Bounds on the spin states of a linear bridge between formally t₂g¹ and t₂g³ ions

The cluster has eight orbitals and eight electrons, with model parameters in eV:
- ion A: orbitals xz, yz and xy at ε = −0.6, with yz raised by 0.3; U = 5, J = 0.8
- ligand L: orbitals x and y at ε = −8; U = 4, J = 0.8
- ion B: orbitals xz, yz and xy at ε = −8.8, with xz raised by 0.3; U = 5, J = 0.8
Each atom has Σ εᵢnᵢ + U Σ nᵢ↑nᵢ↓, plus Kanamori's (U − 5J/2)nᵢnⱼ − 2J Sᵢ·Sⱼ + J(c†ᵢ↑c†ᵢ↓cⱼ↓cⱼ↑ + h.c.) for each pair of its orbitals. The hopping −t Σσ (c†ᵢσ cⱼσ + h.c.) has t = 0.5 for A(xz)–L(x), A(yz)–L(y), B(xz)–L(x) and B(yz)–L(y).

E(S) is this finite model's lowest energy with total spin S, measured from −34.9 eV, the rounded minimum without hopping. Which spin is lowest, and how much of the Hilbert space does a proof need?

Bounds are rounded outwards (lower ones down, upper ones up, after a tiny safety margin that can shift even round values). Unless stated otherwise, differences and percentages come from the printed numbers.

Write n(s) for an atom with n electrons and spin s. The atomic multiplets used below are
- A: 1(1/2) at −0.6; 2(1) at 1.4 and 1.7; 2(0) at 3 and 3.3; 3(3/2) at 6.3; 3(1/2) at 8.7
- L: 2(1) at −14.4; 3(1/2) at −16; 4(0) at −16
- B: 2(1) at −15 and −14.7; 3(3/2) at −18.3; 3(1/2) at −15.9; 4(1) at −15.3 and −15

Sort the states of spin S into classes by the multiplet on each atom. If a state's parts have lengths xₖ, then ⟨H⟩ ≥ Σ fₖxₖ² − 2Σ τₖₗxₖxₗ, where fₖ is class k's atomic energy and τₖₗ, for l < k, is the norm of the hopping between two classes. So this comparison matrix's lowest eigenvalue bounds E(S) from below. H also conserves the parity of the electron count in each of {A(xz), L(x), B(xz)}, {A(yz), L(y), B(yz)}, A(xy) and B(xy), so each parity sector can have its own matrix, and E(S) is at least the least of their bounds. Numerically a lowest state lies in (odd, odd, odd, odd) for S = 1 and 2. There the matrix has 188 classes for S = 1 and 101 classes for S = 2, of which the table lists the main ones.

class | A L B | f | τ to earlier rows, S = 1 | τ to earlier rows, S = 2 | x² at the bound, S = 2 | true weight
1 | 1(1/2) 4(0) 3(3/2) | 0 | – | – | 0.820 | 0.838
2 | 2(1) 3(1/2) 3(3/2) | 2 | 0.612 to 1 | 0.612 to 1 | 0.068 | 0.061
3 | 2(1) 3(1/2) 3(3/2) | 2.3 | 0.612 to 1 | 0.612 to 1 | 0.053 | 0.047
4 | 1(1/2) 4(0) 3(1/2) | 2.4 | – | no such state | – | –
5 | 1(1/2) 3(1/2) 4(1) | 3 | 0.500 to 1, 0.500 to 4 | 0.500 to 1 | 0.020 | 0.020
6 | 1(1/2) 3(1/2) 4(1) | 3.3 | 0.500 to 1, 0.500 to 4 | 0.500 to 1 | 0.016 | 0.016
7 | 2(0) 3(1/2) 3(3/2) | 3.6 | 0.354 to 1 | 0.354 to 1 | 0.008 | 0.007
8 | 2(0) 3(1/2) 3(3/2) | 3.9 | 0.354 to 1 | 0.354 to 1 | 0.006 | 0.006
9 | 2(1) 4(0) 2(1) | 5.3 | 0.577 to 2 | 0.577 to 2 | 0.0008 | 0.0003
10 | 2(1) 4(0) 2(1) | 5.9 | 0.577 to 3 | 0.577 to 3 | 0.0005 | 0.0002
11 | 2(1) 2(1) 4(1) | 6.6 | 0.500 to 2, 0.612 to 5 | 0.500 to 2, 0.500 to 5 | 0.0009 | 0.0006
12 | 2(1) 2(1) 4(1) | 7.2 | 0.500 to 3, 0.612 to 6 | 0.500 to 3, 0.500 to 6 | 0.0006 | 0.0004
13 | 3(3/2) 2(1) 3(3/2) | 8.5 | 0.577 to 2, 0.577 to 3 | 0.577 to 2, 0.577 to 3 | 0.001 | 0.0009
14 | 3(1/2) 2(1) 3(3/2) | 10.9 | 0.408 to 2, 0.408 to 3, 0.612 to 7, 0.612 to 8 | 0.408 to 2, 0.408 to 3, 0.612 to 7, 0.612 to 8 | 0.0007 | 0.0001
the rest | … | … | … | … | 0.004 | 0.002

With their entries unrounded, the whole matrices' lowest eigenvalues are at least −0.5617 and −0.5450. Next, keep all states below a cut in f. Alone they give an upper bound. Keeping their coupling to the rest, whose own block is replaced by floors from its comparison matrix, gives a lower bound. For S = 2 the cuts keep 3, 15, 82, 173 and 405 of 720 states. The last row is a verified diagonalization, and the others took 58 s in all.

method | E(1) | E(2)
classes by charge alone | ≥ −0.7466 | ≥ −0.6264
classes by multiplet | ≥ −0.7621 | ≥ −0.6936
classes by multiplet and parity | ≥ −0.5617 | ≥ −0.5450
cut at 1 eV | [−0.562, 0.001] | [−0.545, 0.001]
cut at 3 eV | [−0.562, −0.306] | [−0.545, −0.306]
cut at 6 eV | [−0.5415, −0.4836] | [−0.5404, −0.4854]
cut at 10 eV | [−0.5194, −0.5031] | [−0.5225, −0.5066]
cut at 16 eV | [−0.5160, −0.5155] | [−0.5191, −0.5185]
all states | [−0.51580, −0.51579] | [−0.51896, −0.51895]

For S = 2 the multiplet bound in the sector shown misses the last row's upper end by 0.02605 eV, or 5.0% of |E(2)|, which measures the gain from hopping. Making the true state's couplings between classes all negative accounts for 16% of the unrounded slack; that part is interference around loops of classes. Finer classes needn't help: for S = 1 and 2, splitting the charge classes by multiplet lowers the bound. The ground state is a quintet, as the same diagonalization puts the spins not shown at or above 1.622 eV, and the triplet is 3.15 to 3.17 meV higher. Given its upper bound, the rows down to the cut at 16 eV already exclude the other spin shown. Comparing the bounds by multiplet and parity with each other would wrongly favour S = 1.

With every hopping scaled, the bound by multiplet and parity and a Lanczos vector give these brackets.

factor | E(1) | E(2) | width/|E(2)|
0.25 | [−0.03596, −0.03571] | [−0.03588, −0.03573] | 0.42%
0.5 | [−0.1430, −0.1394] | [−0.1419, −0.1397] | 1.6%
1.5 | [−1.241, −1.055] | [−1.167, −1.066] | 9.5%
2 | [−2.175, −1.707] | [−1.969, −1.732] | 14%